N-representability conditions along a potential curve: starting from 6 electrons in 6 orbitals of acrylamide with its C2–C3 bond stretched to 1.70 Å

We compare three geometries.
A. Acrylamide (C₃H₅NO, SMILES C=CC(N)=O, with its heavy atoms numbered from the left), with its C2–C3 bond stretched from 1.49 to 1.70 Å. Bond lengths in Å: C1–C2 1.32; C3–O 1.21.
B. Acrylamide, with its C2–C3 bond stretched from 1.49 to 2.30 Å. Bond lengths in Å: C1–C2 1.32; C3–O 1.21.
C. Acrylamide, with its C2–C3 bond stretched from 1.49 to 3.25 Å. Bond lengths in Å: C1–C2 1.32; C3–O 1.21.

We keep 6 electrons in 6 localized RHF/6-31G orbitals, and freeze the other 32. Filled in the mean field: 1 = π(C3–O), 2 = σ(C2–C3), 3 = π(C1–C2). Empty: 4 = σ*(C2–C3), 5 = π*(C1–C2), 6 = π*(C3–O).

H = Σ h_pq E_pq + ½ Σ (pq|rs)(E_pq E_rs − δ_qr E_ps), where E_pq = a_p†a_q + b_p†b_q, and a and b annihilate up and down electrons. Our bounds are for this finite model, defined by these rounded integrals, with h_pq = h_qp, (pq|rs) = (qp|rs) = (rs|pq) and all others zero. Repulsion integrals under 15 were replaced by their mean field. All energies are in millihartree. H leaves out the nuclear repulsion and the frozen electrons' energy, which change with the geometry, so only the gaps can be compared between geometries. Each integral is given at A/B/C.
h11 = −2164/−2050/−1968, h22 = −2687/−2203/−1880, h33 = −1945/−1770/−1589, h44 = −1987/−1906/−1738, h55 = −1648/−1501/−1321, h66 = −1849/−1679/−1553, h13 = −67/−11/−2, h15 = −20/0/0, h16 = −85/−36/14, h24 = 13/23/41, h35 = 222/179/105, h36 = −29/0/0, h56 = 63/24/5
(11|11) = 608/618/633, (11|22) = 326/294/274, (11|33) = 200/161/125, (11|44) = 340/316/293, (11|55) = 195/161/125, (11|66) = 487/485/478, (22|22) = 641/511/428, (22|33) = 358/303/249, (22|44) = 598/483/391, (22|55) = 363/314/259, (22|66) = 422/376/357, (33|33) = 444/450/452, (33|44) = 367/328/295, (33|55) = 460/464/465, (33|66) = 228/178/135, (44|44) = 603/500/410, (44|55) = 377/345/313, (44|66) = 427/377/329, (55|55) = 502/501/501, (55|66) = 223/179/136, (66|66) = 531/533/534
(16|16) = 135/133/126, (23|23) = 19/0/0, (24|24) = 156/153/154, (25|25) = 18/0/0, (26|26) = 28/28/32, (35|35) = 138/141/142, (45|45) = 17/0/0, (46|46) = 25/22/19
(11|15) = 20/0/0, (11|16) = −111/−115/−120, (11|24) = −73/−82/−87, (11|35) = −20/−15/0, (11|36) = 28/0/0, (22|13) = 15/0/0, (22|16) = 81/67/61, (22|24) = −18/−33/−63, (22|35) = −99/−74/−52, (33|16) = 25/15/0, (33|24) = 75/87/98, (33|36) = −28/0/0, (44|16) = 70/47/22, (44|35) = −101/−84/−68, (44|56) = 19/0/0, (55|16) = 24/16/0, (55|24) = 86/98/108, (55|36) = −31/0/0, (66|13) = 17/0/0, (66|16) = 25/27/32, (66|24) = −109/−125/−138, (66|35) = −38/−25/−15, (66|36) = 35/0/0
(12|26) = 16/15/16, (16|24) = −32/−34/−37, (23|25) = −17/0/0, (23|45) = −15/0/0, (24|35) = −38/−38/−38, (24|36) = −27/0/0, (25|45) = 16/0/0, (26|46) = −25/−24/−23, (35|56) = −18/0/0

We want one set of conditions that bounds the energy E of the lowest singlet well at all three geometries. Which are needed where? The variational 2-RDM (two-electron reduced density matrix) lower bound, or bootstrap, is a semidefinite program. Its unknowns are the one- and two-body moments (expectation values), and it minimizes ⟨H⟩ under conditions that the true state meets. The moments that it finds, the minimizer, need not be those of any state. They can be taken real, and averaged over spin rotations and the changes of orbitals' signs that leave H unchanged. We start with the sum rules ⟨N⟩ = 6, ⟨E_pq N⟩ = 6⟨E_pq⟩ and ⟨S²⟩ = 0, and with ⟨O†O⟩ ≥ 0 for every O that removes two electrons (the P condition), adds two (Q) or moves one (G). At each step we try further conditions, going on to larger ones, up to a limit, if none gains much. We shortlist them by their results, and from that list keep the cheapest that lowers the largest gap at least nine tenths as much as the best.

For orbital 1, say, α1 = a1†a1, β1 = b1†b1, α1′ = 1 − α1, n1 = E11, m1 = 2 − n1, S1 is its spin, and z1, s1 and d1 project on zero, single and double occupation. Numbers are computed in floating point unless they are called proved. Proved bounds are rounded outwards. Unproved energies and gains can be off by 1 in their last digit, as we round them so that they add up. Working uses the printed numbers, an expectation value given without working uses the unrounded moments, and a 0 may be a small number rounded.

The upper bounds come from trial states. Their main configurations are given as the number of electrons in each orbital, with their weights rounded down.
At A, the lowest singlet eigenvector is at −8471.639, with 222000 92.4%, 220020 3.7%, 022002 1.8%, 202200 0.90%, 122001 0.24%, 211110 0.17%.
At B, the lowest singlet eigenvector is at −7518.827, with 222000 90.0%, 220020 3.8%, 202200 3.0%, 022002 1.7%, 122001 0.32%, 112101 0.22%.
At C, the lowest singlet eigenvector is at −6866.402, with 222000 86.1%, 202200 6.3%, 220020 3.7%, 022002 1.4%, 212100 0.41%, 122001 0.39%.

Step 1. P, Q and G leave gaps of 5.135, 2.692 and 4.621.

We look at A. We show a few of the moments, rounded, in units of 10⁻⁴. We mostly pick ones that differ a lot from the trial state's, or that a test below depends on.
moment | meaning | trial state | minimizer
z2 | σ(C2–C3) empty | 101 | 135
m1m2 | holes in π(C3–O) times holes in σ(C2–C3) | 25 | 390
m1n4 | holes in π(C3–O) times electrons in σ*(C2–C3) | 25 | 361
m2n6 | holes in σ(C2–C3) times electrons in π*(C3–O) | 47 | 398
S2·S4 | spin correlation of σ(C2–C3) and σ*(C2–C3) | −32 | −49
E42² | a pair from σ(C2–C3) to σ*(C2–C3) | −1957 | −2152
E42E63 | electrons from σ(C2–C3) to σ*(C2–C3) and from π(C1–C2) to π*(C3–O) | 668 | 1229
Against the trial state, the minimizer changes the terms of H that move no electrons by +8.29. Among the others, it saves most on moving a pair from σ(C2–C3) to σ*(C2–C3) (−3.03), then two electrons from σ(C2–C3) and π(C1–C2) to σ*(C2–C3) and π*(C3–O) (−3.03), then an electron from π*(C1–C2) to π*(C3–O) (−1.04).
With K = n4 + n5 + n6 electrons excited, ⟨K(K − 1)⟩/⟨K⟩ would be 1 for double excitations alone. It is 1.07 in the trial state and 2.19 in the minimizer, whose excitations come in larger bunches.

To find the numbered tests, we scan thousands of simple inequalities at the minimizer, and pick a few that it breaks, favouring short ones with a large estimated gain.

(1) W = 3 S2·S4 + S1·S2 vanishes unless σ(C2–C3) has an unpaired electron. If only orbital 4 has one too, W ≥ −9/4, and if only 1 has, W ≥ −¾. If both have, W is 1 in the quartet and −1 ± ½√7 in the doublets. So, rounding down, W ≥ −(19/8) s2.
⟨(19/8) s2 + 3 S2·S4 + S1·S2⟩ = (19/8)(58) + 3(−49) + (−13) = −22.25, which is impossible. The trial state gives 7. Mixing in 22.25/29.25 ≈ 76% of the trial state would repair it, so alone it can close at most that much of the gap.

(2) An odd number of electrons in σ*(C2–C3) leaves a net spin. With Y = n4 − 1 and T = 2 S2 + S4, Y + 2Tz is odd, so its square is at least 1, and averaging over rotations gives 3Y² + 4T² ≥ 3.
⟨Y²⟩ = ⟨1 − n4 + 2 d4⟩ = 10000 − 326 + 2(126) = 9926
⟨T²⟩ = ⟨3 s2 + ¾ s4 + 4 S2·S4⟩ = 3(58) + ¾(75) + 4(−49) ≈ 34
⟨3Y² + 4T² − 3⟩ = 3(9926) + 4(34) − 30000 = −86, which is impossible. The trial state gives 12.6.

We look at B.
moment | meaning | trial state | minimizer
z2 | σ(C2–C3) empty | 332 | 353
m1m2 | holes in π(C3–O) times holes in σ(C2–C3) | 64 | 691
m1n4 | holes in π(C3–O) times electrons in σ*(C2–C3) | 64 | 655
E61² | a pair from π(C3–O) to π*(C3–O) | −2756 | −2874
E62E21 | electrons from σ(C2–C3) to π*(C3–O) and from π(C3–O) to σ(C2–C3) | 33 | −49
Against the trial state, the minimizer changes the terms of H that move no electrons by +3.38. Among the others, it saves most on moving a pair from π(C3–O) to π*(C3–O) (−1.56), then two electrons from σ(C2–C3) and π(C1–C2) to σ*(C2–C3) and π*(C1–C2) (−1.48), then two electrons from π(C3–O) and σ(C2–C3) to σ*(C2–C3) and π*(C3–O) (−1.23).
⟨K(K − 1)⟩/⟨K⟩ is 1.65, against 1.12 in the trial state.

Erdahl's T2 condition is ⟨O†O + OO†⟩ ≥ 0 for any sum O of products of a creator followed by two annihilators. The three-body terms cancel.
(3) This tests the amplitude for moving two electrons from π(C3–O) and σ*(C2–C3) to σ(C2–C3) and π*(C3–O) with the T2 operators u = b2†a1a2, v = b2†a2a6 and w = b4†a2a6, writing (u,v) for ⟨u†v + vu†⟩.
(u,u) = ⟨α1α2β2′ + α1′α2′β2⟩ = ⟨½ m2 − z2 + ⅔ S1·S2⟩ = ½(754) − 353 + ⅔(−13) ≈ 15.3
(v,v) = ⟨α2β2′α6 + α2′β2α6′⟩ = ⟨½ m2 − z2 + ⅔ S2·S6⟩ = ½(754) − 353 + ⅔(13) ≈ 33
(w,w) = ⟨α2β4′α6 + α2′β4α6′⟩ = ⟨½ n6 + ¼ m2n4 − ¼ m2n6 − ¼ n4n6 + ⅓ S2·S4 + ⅓ S2·S6 + ⅓ S4·S6⟩ = ½(512) + ¼(1449) − ¼(681) − ¼(644) + ⅓(−40) + ⅓(13) + ⅓(−14) ≈ 273
(u,v) = ⟨a6†a1α2′ − a6†a1β2′⟩ = ⟨−⅙ E61m2 + ⅓ E62E21⟩ = −⅙(28) + ⅓(−49) = −21
(u,w) = ⟨a6†b2†b4a1⟩ = ⟨⅙ E21E64 + ⅓ E61E24⟩ = ⅙(197) + ⅓(−337) = −79.5
(v,w) = ⟨b4†b2α2′ − b4†b2α6⟩ = ⟨½ E42m2 − ⅓ E42n6 − ⅙ E62E46⟩ = ½(−71) − ⅓(64) − ⅙(1) = −57
For O = 3u + 2v + w, (O,O) = 9(15.3) + 4(33) + 273 + 12(−21) + 6(−79.5) + 4(−57) ≈ −414, which is impossible. The trial state gives 251. So alone it can close at most 414/665 ≈ 62% of the gap.

We look at C.
moment | meaning | trial state | minimizer
d6 | π*(C3–O) doubly occupied | 183 | 237
m2n6 | holes in σ(C2–C3) times electrons in π*(C3–O) | 160 | 821
n4n6 | electrons in σ*(C2–C3) times electrons in π*(C3–O) | 137 | 822
E61² | a pair from π(C3–O) to π*(C3–O) | −2613 | −2866
E62E21 | electrons from σ(C2–C3) to π*(C3–O) and from π(C3–O) to σ(C2–C3) | 112 | 59
Against the trial state, the minimizer changes the terms of H that move no electrons by +4.57. Among the others, it saves most on moving a pair from π(C3–O) to π*(C3–O) (−3.19), then two electrons from σ(C2–C3) and π(C1–C2) to σ*(C2–C3) and π*(C1–C2) (−2.26), then two electrons from π(C3–O) and σ(C2–C3) to σ*(C2–C3) and π*(C3–O) (−1.74).
⟨K(K − 1)⟩/⟨K⟩ is 1.54, against 1.16 in the trial state.

(4) This tests the amplitude for moving an electron from π(C3–O) to π*(C3–O) with the T2 operators u = b6†a1a6, v = b2†a1a2 and w = b2†a2a6.
(u,u) = ⟨α1α6β6′ + α1′α6′β6⟩ = ⟨½ n6 − d6 + ⅔ S1·S6⟩ = ½(560) − 237 + ⅔(−70) ≈ −3.7, which is already impossible
(v,v) = ⟨α1α2β2′ + α1′α2′β2⟩ = ⟨½ m2 − z2 + ⅔ S1·S2⟩ = ½(1547) − 728 + ⅔(−29) ≈ 26.2
(w,w) = ⟨α2β2′α6 + α2′β2α6′⟩ = ⟨½ m2 − z2 + ⅔ S2·S6⟩ = ½(1547) − 728 + ⅔(25) ≈ 62
(u,v) = ⟨−a2†b6†b2a6⟩ = ⟨⅔ S2·S6⟩ = ⅔(25) ≈ 16.7
(u,w) = ⟨−a2†b6†b2a1⟩ = ⟨⅙ E61m2 − ⅓ E62E21⟩ = ⅙(292) − ⅓(59) = 29
(v,w) = ⟨a6†a1α2′ − a6†a1β2′⟩ = ⟨−⅙ E61m2 + ⅓ E62E21⟩ = −⅙(292) + ⅓(59) = −29
For O = 2u − v − w, (O,O) = 4(−3.7) + 26.2 + 62 − 4(16.7) − 4(29) + 2(−29) ≈ −167, which is impossible. The trial state gives 69. So alone it can close at most 167/236 ≈ 71% of the gap.

T1 is like T2, but for products of three annihilators. T2′ extends T2 by letting each of its two squares add its own single annihilators, on any of the same orbitals, to O. Braces limit O to some orbitals. Three sets in braces give the orbitals for each of O's three factors. Doublet or quartet limits O to that spin. We can ask that a few orbitals have a positive reduced density matrix, with only the electron numbers and spins that the other orbitals can complete. Its higher moments are new unknowns, shared with any other condition on those orbitals.
A condition's cost is its number of Lagrange multipliers: one for an equation or inequality, and r(r + 1)/2 for each spin block with r rows, which makes 2034 for P, Q and G. Its gain is the rise in the bound when we add it and solve again.
To search for good orbitals for a type of condition, we estimate the gains of many choices at one geometry, solve with up to three of the most promising, and list the best at that geometry. Other candidates may just take the orbitals of a numbered test. In all we solve with 22 conditions, and list 13.
condition | cost | gain at A | gain at B | gain at C | largest gap
(1) alone | 1 | 0.063 | 0.024 | 0.003 | 5.072
(3) alone | 1 | 0.000 | 0.266 | 0.401 | 5.135
(4) alone | 1 | 0.000 | 0.135 | 0.225 | 5.135
(3) with any coefficients | 6 | 0.000 | 0.270 | 0.420 | 5.135
density matrix of {2,4} | 15 | 0.075 | 0.014 | 0.004 | 5.060
T1 on {2,4,6} | 37 | 0.171 | 0.457 | 0.709 | 4.964
T1 on {1,2}{2,4}{1,2,6} | 101 | 0.456 | 1.087 | 1.267 | 4.679
(1) for every choice of orbitals | 120 | 0.088 | 0.038 | 0.075 | 5.047
(4) for every choice of orbitals | 120 | 0.051 | 0.138 | 0.262 | 5.084
doublet T1 on {2,4}{1,4,6}{2,4,6} | 136 | 0.373 | 1.287 | 2.275 | 4.762
T2 on {1,5,6}†{2,4}{2,4,6} | 345 | 0.211 | 1.012 | 1.712 | 4.924
T2 on {2,4}†{1,6}{1,3,5,6} | 355 | 1.236 | 0.861 | 1.109 | 3.899
T2′ on {4}†{1,3,5,6}{1,3,5,6} | 372 | 0.459 | 0.045 | 0.061 | 4.676
We keep T2 on {2,4}†{1,6}{1,3,5,6}, and the gaps become 3.899, 1.831 and 3.512.

Step 2. The largest gap is at A.
moment | meaning | trial state | minimizer
z2 | σ(C2–C3) empty | 101 | 124
m1n5 | holes in π(C3–O) times electrons in π*(C1–C2) | 44 | 378
m2n4 | holes in σ(C2–C3) times electrons in σ*(C2–C3) | 434 | 522
n5n6 | electrons in π*(C1–C2) times electrons in π*(C3–O) | 46 | 382
E42E63 | electrons from σ(C2–C3) to σ*(C2–C3) and from π(C1–C2) to π*(C3–O) | 668 | 1015
⟨K(K − 1)⟩/⟨K⟩ is 1.90, against 1.07 in the trial state.

(5) This tests the amplitude for moving a pair from σ(C2–C3) to π*(C3–O) with the T2′ operators u = n4a6, v = m2a6 and w = E62a2.
(u,u) = ⟨n4 + 2 d4⟩ = 289 + 2(111) = 511
(v,v) = ⟨m2 + 2 z2⟩ = 293 + 2(124) = 541
(w,w) = ⟨1 − m2 − ½ n6 + z2 + ½ m2n6⟩ = 10000 − 293 − ½(498) + 124 + ½(190) = 9677
(u,v) = ⟨m2n4⟩ = 522
(u,w) = 0
(v,w) = ⟨E62²⟩ = −633
For O = 18u − 18v − w, (O,O) = 324(511) + 324(541) + 9677 − 648(522) − 36(0) + 36(−633) = −10519, which is impossible. The trial state gives 2860.

(6) This tests the amplitude for moving two electrons from π(C1–C2) and σ*(C2–C3) to σ(C2–C3) and π*(C1–C2) with the T2 operators u = b2†a2a4, v = b3†a2a5 and w = b5†a4a5.
(u,u) = ⟨α2β2′α4 + α2′β2α4′⟩ = ⟨½ m2 − z2 + ⅔ S2·S4⟩ = ½(293) − 124 + ⅔(−41) ≈ −4.8, which is already impossible
(v,v) = ⟨α2β3′α5 + α2′β3α5′⟩ = ⟨½ m2 − ¼ m2m3 − ¼ m2n5 + ¼ m3n5 + ⅓ S2·S3 + ⅓ S2·S5 + ⅓ S3·S5⟩ = ½(293) − ¼(303) − ¼(295) + ¼(1686) + ⅓(0) + ⅓(8) + ⅓(−12) ≈ 417
(w,w) = ⟨α4α5β5′ + α4′α5′β5⟩ = ⟨½ n5 − d5 + ⅔ S4·S5⟩ = ½(863) − 412 + ⅔(−10) ≈ 12.8
(u,v) = ⟨−a5†b2†b3a4⟩ = ⟨−⅓ E23E54 − ⅙ E53E24⟩ = −⅓(285) − ⅙(−248) ≈ −54
(u,w) = ⟨a2†b5†b2a5⟩ = ⟨−⅔ S2·S5⟩ = −⅔(8) ≈ −5.3
(v,w) = ⟨−a2†b5†b3a4⟩ = ⟨−⅙ E23E54 − ⅓ E53E24⟩ = −⅙(285) − ⅓(−248) ≈ 35
For O = 11u + v − w, (O,O) = 121(−4.8) + 417 + 12.8 + 22(−54) − 22(−5.3) − 2(35) ≈ −1292, which is impossible. The trial state gives 201.

We solve with 21 conditions, and list 11. From a long list like this one we also drop some at random, but never the best of all at that geometry.
condition | cost | gain at A | gain at B | gain at C | largest gap
(6) alone | 1 | 0.211 | 0.000 | 0.000 | 3.688
(6) with any coefficients | 6 | 0.233 | 0.032 | 0.000 | 3.666
T2 on {2,4} | 39 | 0.114 | 0.035 | 0.004 | 3.785
density matrix of {2,4,6} | 105 | 0.267 | 0.456 | 0.933 | 3.632
(5) for every choice of orbitals | 120 | 0.167 | 0.176 | 0.060 | 3.732
T1 on {1,4,6}{2,4,6}{2,4,6} | 163 | 0.174 | 0.537 | 1.334 | 3.725
T1 on {2,3,4,5} | 220 | 0.647 | 0.114 | 0.061 | 3.451
T2 on {3,5}†{2,4}{3,5,6} | 378 | 0.596 | 0.037 | 0.000 | 3.512
T1 on {3,5}{1,2,3}{2,4,5} | 396 | 0.533 | 0.118 | 0.062 | 3.450
T2 on {2,3,4,6}†{3,5}{3,4,5} | 606 | 0.749 | 0.048 | 0.004 | 3.508
T1 on {2,3,4,5,6} | 875 | 1.451 | 0.298 | 0.650 | 2.862
We keep T1 on {2,3,4,5,6}, and the gaps become 2.448, 1.533 and 2.862.

Step 3. The largest gap is at C.
moment | meaning | trial state | minimizer
d6 | π*(C3–O) doubly occupied | 183 | 211
m1m2 | holes in π(C3–O) times holes in σ(C2–C3) | 137 | 443
m1n4 | holes in π(C3–O) times electrons in σ*(C2–C3) | 137 | 476
n4n6 | electrons in σ*(C2–C3) times electrons in π*(C3–O) | 137 | 474
E42E53 | electrons from σ(C2–C3) to σ*(C2–C3) and from π(C1–C2) to π*(C1–C2) | 950 | 1288

(7) This tests the amplitude for moving a pair from σ(C2–C3) to π*(C3–O) with the T2 operators u = E26a1, v = E21a6 and w = E62a1.
(u,u) = ⟨m1 − ½ m1m2 − ½ m1n6 + ½ m2n6 − 2 S2·S6⟩ = 35
(v,v) = ⟨m1 − ½ m1m2 − ½ m1n6 + ½ m2n6 − 2 S1·S2⟩ = 111
(w,w) = ⟨2 − m1 − m2 − n6 + ½ m1m2 + ½ m1n6 + ½ m2n6 − 2 S2·S6⟩ = 18334
(u,v) = ⟨−½ m1 + ¼ m1m2 + ¼ m1n6 − ¼ m2n6 + S1·S2 − S1·S6 + S2·S6⟩ = 33
(u,w) = ⟨E62²⟩ = −875
(v,w) = ⟨−½ E62²⟩ = 438
For O = 19u − 7v + w, (O,O) = 361(35) + 49(111) + 18334 − 266(33) + 38(−875) − 14(438) = −11752, which is impossible. The trial state gives 8301.

(8) This tests the amplitude for moving an electron from π(C3–O) to π*(C3–O) with the T2 operators u = b1†a1a6, v = b6†a1a6 and w = b2†a1a2.
(u,u) = ⟨α1β1′α6 + α1′β1α6′⟩ = ⟨½ m1 − z1 + ⅔ S1·S6⟩ = ½(486) − 193 + ⅔(−69) = 4
(v,v) = ⟨α1α6β6′ + α1′α6′β6⟩ = ⟨½ n6 − d6 + ⅔ S1·S6⟩ = ½(513) − 211 + ⅔(−69) = −0.5, which is already impossible
(w,w) = ⟨α1α2β2′ + α1′α2′β2⟩ = ⟨½ m2 − z2 + ⅔ S1·S2⟩ = ½(1539) − 718 + ⅔(−18) = 39.5
(u,v) = ⟨b6†b1α1′ − b6†b1α6⟩ = ⟨−½ E61n6 + ½ E61m1⟩ = −½(−157) + ½(−162) = −2.5
(u,w) = ⟨−a6†b2†b1a2⟩ = ⟨⅙ E61m2 − ⅓ E62E21⟩ = ⅙(291) − ⅓(86) ≈ 19.8
(v,w) = ⟨−a2†b6†b2a6⟩ = ⟨⅔ S2·S6⟩ = ⅔(19) ≈ 12.7
For O = 2u + 2v − w, (O,O) = 4(4) + 4(−0.5) + 39.5 + 8(−2.5) − 4(19.8) − 4(12.7) = −96.5, which is impossible. The trial state gives 24.4.

We solve with 18 conditions, and list 9.
condition | cost | gain at A | gain at B | gain at C | largest gap
(8) with any coefficients | 6 | 0.000 | 0.057 | 0.113 | 2.749
density matrix of {1,2,6} | 105 | 0.256 | 0.375 | 0.738 | 2.192
(7) for every choice of orbitals | 120 | 0.000 | 0.016 | 0.106 | 2.756
T2′ on {1,4,6}†{1}{4,6} | 192 | 0.000 | 0.100 | 0.234 | 2.628
doublet T1 on {1,2,4,6} | 210 | 0.155 | 0.564 | 1.249 | 2.293
T1 on {1,2,4,6} | 220 | 0.156 | 0.564 | 1.249 | 2.292
T2 on {1,3,6}†{1,6}{1,3,5,6} | 786 | 0.151 | 0.021 | 0.007 | 2.855
T2 on {2,4,6}†{1,6}{1,2,4,6} | 786 | 0.031 | 0.446 | 0.981 | 2.417
T1 on {1,2,4,5,6} | 875 | 0.238 | 0.603 | 1.253 | 2.210
We keep the density matrix of {1,2,6}, and the gaps become 2.192, 1.158 and 2.124.

Step 4. The largest gap is at A.
moment | meaning | trial state | minimizer
z2 | σ(C2–C3) empty | 101 | 109
m1n5 | holes in π(C3–O) times electrons in π*(C1–C2) | 44 | 300
n5n6 | electrons in π*(C1–C2) times electrons in π*(C3–O) | 46 | 305
S2·S4 | spin correlation of σ(C2–C3) and σ*(C2–C3) | −32 | −42
E42E63 | electrons from σ(C2–C3) to σ*(C2–C3) and from π(C1–C2) to π*(C3–O) | 668 | 881
⟨K(K − 1)⟩/⟨K⟩ is 1.61, against 1.07 in the trial state.

(9) W = 5 S2·S4 − 3 S2·S5 vanishes unless σ(C2–C3) has an unpaired electron. If only orbital 4 has one too, W ≥ −15/4, and if only 5 has, W ≥ −¾. If both have, W is ½ in the quartet and −4 or 3 in the doublets. So W ≥ −4 s2.
⟨4 s2 + 5 S2·S4 − 3 S2·S5⟩ = 4(52) + 5(−42) − 3(6) = −20, which is impossible. The trial state gives 7.3.

We solve with 18 conditions, and list 11.
condition | cost | gain at A | gain at B | gain at C | largest gap
density matrix of {2,4,5} | 105 | 0.128 | 0.001 | 0.028 | 2.096
(9) for every choice of orbitals | 120 | 0.041 | 0.000 | 0.000 | 2.151
T1 on {2,4}{1,4,6}{1,4,6} | 130 | 0.063 | 0.178 | 0.414 | 2.129
T2 on {3,5,6}†{3,5}{1,3,5,6} | 786 | 0.172 | 0.006 | 0.001 | 2.123
doublet T1 on {1,5}{1,3,6}{2,3,4,5,6} | 820 | 0.289 | 0.040 | 0.024 | 2.100
density matrix of {1,3,5,6} | 860 | 0.834 | 0.192 | 0.151 | 1.973
T1 on {1,2,3,5,6} | 875 | 0.273 | 0.023 | 0.002 | 2.122
T1 on {1,2}{1,3,6}{2,3,4,5,6} | 925 | 0.224 | 0.186 | 0.381 | 1.968
T2′ on {1,2,4,6}†{1,2}{4,6} | 956 | 0.066 | 0.101 | 0.243 | 2.126
T2′ on {1,3,5,6}†{1,3,6}{1,5,6} | 2380 | 0.388 | 0.025 | 0.003 | 2.121
all of T1 | 2695 | 0.679 | 0.270 | 0.542 | 1.582
We keep all of T1, and the gaps become 1.513, 0.888 and 1.582.

Step 5. The largest gap is at C.
moment | meaning | trial state | minimizer
m2n5 | holes in σ(C2–C3) times electrons in π*(C1–C2) | 159 | 69
m3n4 | holes in π(C1–C2) times electrons in σ*(C2–C3) | 158 | 48
n4n5 | electrons in σ*(C2–C3) times electrons in π*(C1–C2) | 158 | 47
E42E53 | electrons from σ(C2–C3) to σ*(C2–C3) and from π(C1–C2) to π*(C1–C2) | 950 | 1252
E61E42 | electrons from π(C3–O) to π*(C3–O) and from σ(C2–C3) to σ*(C2–C3) | 1108 | 1250

We solve with 15 conditions, and list 7.
condition | cost | gain at A | gain at B | gain at C | largest gap
density matrix of {2,3,4,5} | 860 | 0.241 | 0.213 | 0.401 | 1.272
T2′ on {1,2,4}†{2,4,6}{1,2,4,6} | 1602 | 0.003 | 0.052 | 0.145 | 1.510
T2 on {2,3,4,5}†{2,3,5}{3,4,5} | 1896 | 0.035 | 0.071 | 0.161 | 1.478
T2 on {1,2,4,6} | 2380 | 0.003 | 0.060 | 0.162 | 1.510
T2′ on {1,2,4,6} | 2928 | 0.003 | 0.080 | 0.167 | 1.510
T2′ on {1,2,3,4,6}†{1,2,4,6}{1,2,4,6} | 4560 | 0.085 | 0.087 | 0.168 | 1.428
T2′ on {1,2,3,4,5,6}†{4,5,6}{1,2,4,6} | 10263 | 0.650 | 0.483 | 0.938 | 0.863
We keep T2′ on {1,2,3,4,5,6}†{4,5,6}{1,2,4,6}, and the gaps become 0.863, 0.405 and 0.644.

Step 6. The largest gap is at A.
moment | meaning | trial state | minimizer
m1m3 | holes in π(C3–O) times holes in π(C1–C2) | 38 | 119
m1n5 | holes in π(C3–O) times electrons in π*(C1–C2) | 44 | 132
n5n6 | electrons in π*(C1–C2) times electrons in π*(C3–O) | 46 | 136
E53² | a pair from π(C1–C2) to π*(C1–C2) | −3869 | −3904
E42E63 | electrons from σ(C2–C3) to σ*(C2–C3) and from π(C1–C2) to π*(C3–O) | 668 | 797

We solve with 4 conditions, and list 3.
condition | cost | gain at A | gain at B | gain at C | largest gap
T2′ on {2,3,4,5,6}†{1,2,4,5}{1,3,5,6} | 13773 | 0.349 | 0.152 | 0.170 | 0.514
T2′ on {1,3,5,6}†{1,2,3,4,5,6}{1,2,3,4,5,6} | 14076 | 0.116 | 0.007 | 0.001 | 0.747
T2 on {1,3,4,5,6}†{1,3,4,6}{2,3,4,5,6} | 14575 | 0.148 | 0.001 | 0.000 | 0.715
We keep T2′ on {2,3,4,5,6}†{1,2,4,5}{1,3,5,6}, and the gaps become 0.514, 0.253 and 0.474.

The non-parallelity error, the largest gap less the smallest, has gone from 2.443 to 0.261. For comparison, P, Q and G would leave 1.647, 0.894 and 1.598 with all of T1 at a cost of 2695, or 0.118, 0.139 and 0.224 with all of T2′ at a cost of 30201.

For the conditions that we kept, the Lagrange multipliers write H as a constant plus terms with nonnegative expectation values (a sum-of-squares certificate, too long to print). Rounding them and the trial states, checking in exact arithmetic and rounding the result outwards proves −8472.153 ≤ E(A) ≤ −8471.639, −7519.081 ≤ E(B) ≤ −7518.826 and −6866.877 ≤ E(C) ≤ −6866.402.
Evaluating the certificate in the trial state shows where the remaining gap at A is, rounded so as to add up: 0.021 in P, 0.031 in Q, 0.103 in G, 0.065 in all of T1, 0.165 in T2′ on {1,2,3,4,5,6}†{4,5,6}{1,2,4,6} and 0.129 in T2′ on {2,3,4,5,6}†{1,2,4,5}{1,3,5,6}. The other conditions have under 0.001 each.